A sum of squares for free fermions on the complete bipartite graph of 3 + 4 sites

The c are fermion operators, and n = c†c. There are N particles. Enclose the lowest eigenvalue E₀ of
  (a) H = 2n₁ + 2n₂ + 2n₃ − (3c†₁c₄ + 3c†₁c₅ + 3c†₁c₆ + 3c†₁c₇ + 3c†₂c₄ + 3c†₂c₅ + 3c†₂c₆ + 3c†₂c₇ + 3c†₃c₄ + 3c†₃c₅ + 3c†₃c₆ + 3c†₃c₇ + h.c.); N = 2
  (b) H = −(c†₁c₄ + c†₁c₅ + c†₁c₆ + c†₁c₇ + c†₂c₄ + c†₂c₅ + c†₂c₆ + c†₂c₇ + c†₃c₄ + c†₃c₅ + c†₃c₆ + c†₃c₇ + h.c.); N = 4

Bounds are rounded outwards (lower ones down, upper ones up). Unless stated otherwise, percentages come from the rounded numbers as printed.

(a) The aim is to write the energy as a constant plus squares A†A, whose means cannot be negative. H is unchanged by complex conjugation and the site permutations (4 5 6 7), (1 2), (1 3) and (4 5). Average the ground state over the group that these generate, and write ≃ between operators that then have equal means. Then H ≃ 6n₁ − 72c†₁c₄. Take
  A₁ = 5c₁ + 8c₂ − 3c₄ − 3c₅ − 3c₆ − 3c₇
    A₁†A₁ = 25n₁ + 64n₂ + 9n₄ + 9n₅ + 9n₆ + 9n₇ + (40c†₁c₂ − 15c†₁c₄ − 15c†₁c₅ − 15c†₁c₆ − 15c†₁c₇ − 24c†₂c₄ − 24c†₂c₅ − 24c†₂c₆ − 24c†₂c₇ + 9c†₄c₅ + 9c†₄c₆ + 9c†₄c₇ + 9c†₅c₆ + 9c†₅c₇ + 9c†₆c₇ + h.c.) ≃ 89n₁ + 36n₄ + 80c†₁c₂ − 312c†₁c₄ + 108c†₄c₅
  A₂ = 4c†₁ + 4c†₂ + 3c†₃ + 3c†₄ + 3c†₅ + 3c†₆ + 3c†₇
    A₂†A₂ = 77 − 16n₁ − 16n₂ − 9n₃ − 9n₄ − 9n₅ − 9n₆ − 9n₇ − (16c†₁c₂ + 12c†₁c₃ + 12c†₁c₄ + 12c†₁c₅ + 12c†₁c₆ + 12c†₁c₇ + 12c†₂c₃ + 12c†₂c₄ + 12c†₂c₅ + 12c†₂c₆ + 12c†₂c₇ + 9c†₃c₄ + 9c†₃c₅ + 9c†₃c₆ + 9c†₃c₇ + 9c†₄c₅ + 9c†₄c₆ + 9c†₄c₇ + 9c†₅c₆ + 9c†₅c₇ + 9c†₆c₇ + h.c.) ≃ 77 − 41n₁ − 36n₄ − 80c†₁c₂ − 264c†₁c₄ − 108c†₄c₅
Let W = A₁†A₁ + A₂†A₂, and compare it with the energy term by term:
operator | coefficient in W | in 8H
c†₁c₄ | −312 − 264 = −576 | −576
n₁ | 89 − 41 = 48 | 48
c†₁c₂ | 80 − 80 = 0 | 0
n₄ | 36 − 36 = 0 | 0
c†₄c₅ | 108 − 108 = 0 | 0
1 | 77 | 0
So 8H ≃ W − 77. As ⟨W⟩ ≥ 0, E₀ ≥ −77/8 = −9.625.

For an upper bound, fill the orthogonal orbitals (2, 2, 2, 4, 2, 3, −1) and (1, 1, 1, −1, 1, 0, 4). Then γᵢⱼ = ⟨c†ᵢcⱼ⟩ is the sum of vᵢvⱼ/|v|² over the orbitals v, so γ₁₁ = γ₂₂ = γ₃₃ = γ₅₅ = γ₁₄ = γ₁₅ = γ₁₆ = γ₁₇ = γ₂₄ = γ₂₅ = γ₂₆ = γ₂₇ = γ₃₄ = γ₃₅ = γ₃₆ = γ₃₇ = 1/7, γ₄₄ = 3/7, γ₆₆ = 3/14, γ₇₇ = 11/14. This gives −72·(1/7) = −72/7 from the hopping and 6·(1/7) = 6/7 from the site terms. So ⟨H⟩ = −66/7 ≤ −9.4285.

Hence −9.625 ≤ E₀ ≤ −9.4285, a gap of 1.9% of the energy that the trial state gains by hopping (10.286). Numerically (uncertified) E₀ ≈ −9.4403, so the lower bound has 94% of the slack. Of the unrounded lower bound's slack in the ground state, in shares rounded to add up, the squares in turn hold 25%, 75%.

(b) Average as before. Then H ≃ −24c†₁c₄. Take
  A₁ = c₁ + c₂ + c₃ − c₄ − c₅ − c₆ − c₇
    A₁†A₁ = n₁ + n₂ + n₃ + n₄ + n₅ + n₆ + n₇ + (c†₁c₂ + c†₁c₃ − c†₁c₄ − c†₁c₅ − c†₁c₆ − c†₁c₇ + c†₂c₃ − c†₂c₄ − c†₂c₅ − c†₂c₆ − c†₂c₇ − c†₃c₄ − c†₃c₅ − c†₃c₆ − c†₃c₇ + c†₄c₅ + c†₄c₆ + c†₄c₇ + c†₅c₆ + c†₅c₇ + c†₆c₇ + h.c.) ≃ 3n₁ + 4n₄ + 6c†₁c₂ − 24c†₁c₄ + 12c†₄c₅
  A₂ = c†₁ + c†₂ + c†₃ + c†₄ + c†₅ + c†₆ + c†₇
    A₂†A₂ = 7 − n₁ − n₂ − n₃ − n₄ − n₅ − n₆ − n₇ − (c†₁c₂ + c†₁c₃ + c†₁c₄ + c†₁c₅ + c†₁c₆ + c†₁c₇ + c†₂c₃ + c†₂c₄ + c†₂c₅ + c†₂c₆ + c†₂c₇ + c†₃c₄ + c†₃c₅ + c†₃c₆ + c†₃c₇ + c†₄c₅ + c†₄c₆ + c†₄c₇ + c†₅c₆ + c†₅c₇ + c†₆c₇ + h.c.) ≃ 7 − 3n₁ − 4n₄ − 6c†₁c₂ − 24c†₁c₄ − 12c†₄c₅
Let W = A₁†A₁ + A₂†A₂:
operator | in W | in 2H
c†₁c₄ | −24 − 24 = −48 | −48
n₁ | 3 − 3 = 0 | 0
c†₁c₂ | 6 − 6 = 0 | 0
n₄ | 4 − 4 = 0 | 0
c†₄c₅ | 12 − 12 = 0 | 0
1 | 7 | 0
So 2H ≃ W − 7. Thus E₀ ≥ −7/2 = −3.5.

For an upper bound, take the product (unnormalized; a ket lists its sites' occupations, and its own creation operators stand in the order of those sites):
  2|110⟩ − 2|101⟩ − 3|011⟩ on sites 1, 4 and 7, with ⟨c†₁c₄⟩ = ⟨c†₁c₇⟩ = 6/17
  |10⟩ + |01⟩ on sites 2 and 6, with ⟨c†₂c₆⟩ = 1/2
  |10⟩ + |01⟩ on sites 3 and 5, with ⟨c†₃c₅⟩ = 1/2
The blocks are created one after another. Between two of them, hopping has mean 0, and densities are independent. This gives −4·(6/17) − 4·(1/2) = −58/17 from the hopping. So ⟨H⟩ = −58/17 ≤ −3.4117.

Hence −3.5 ≤ E₀ ≤ −3.4117, a gap of 2.6% of the energy that the trial state gains by hopping (3.412). Numerically E₀ ≈ −3.4641, so the upper bound has 59% of the slack. The squares hold 50%, 50%.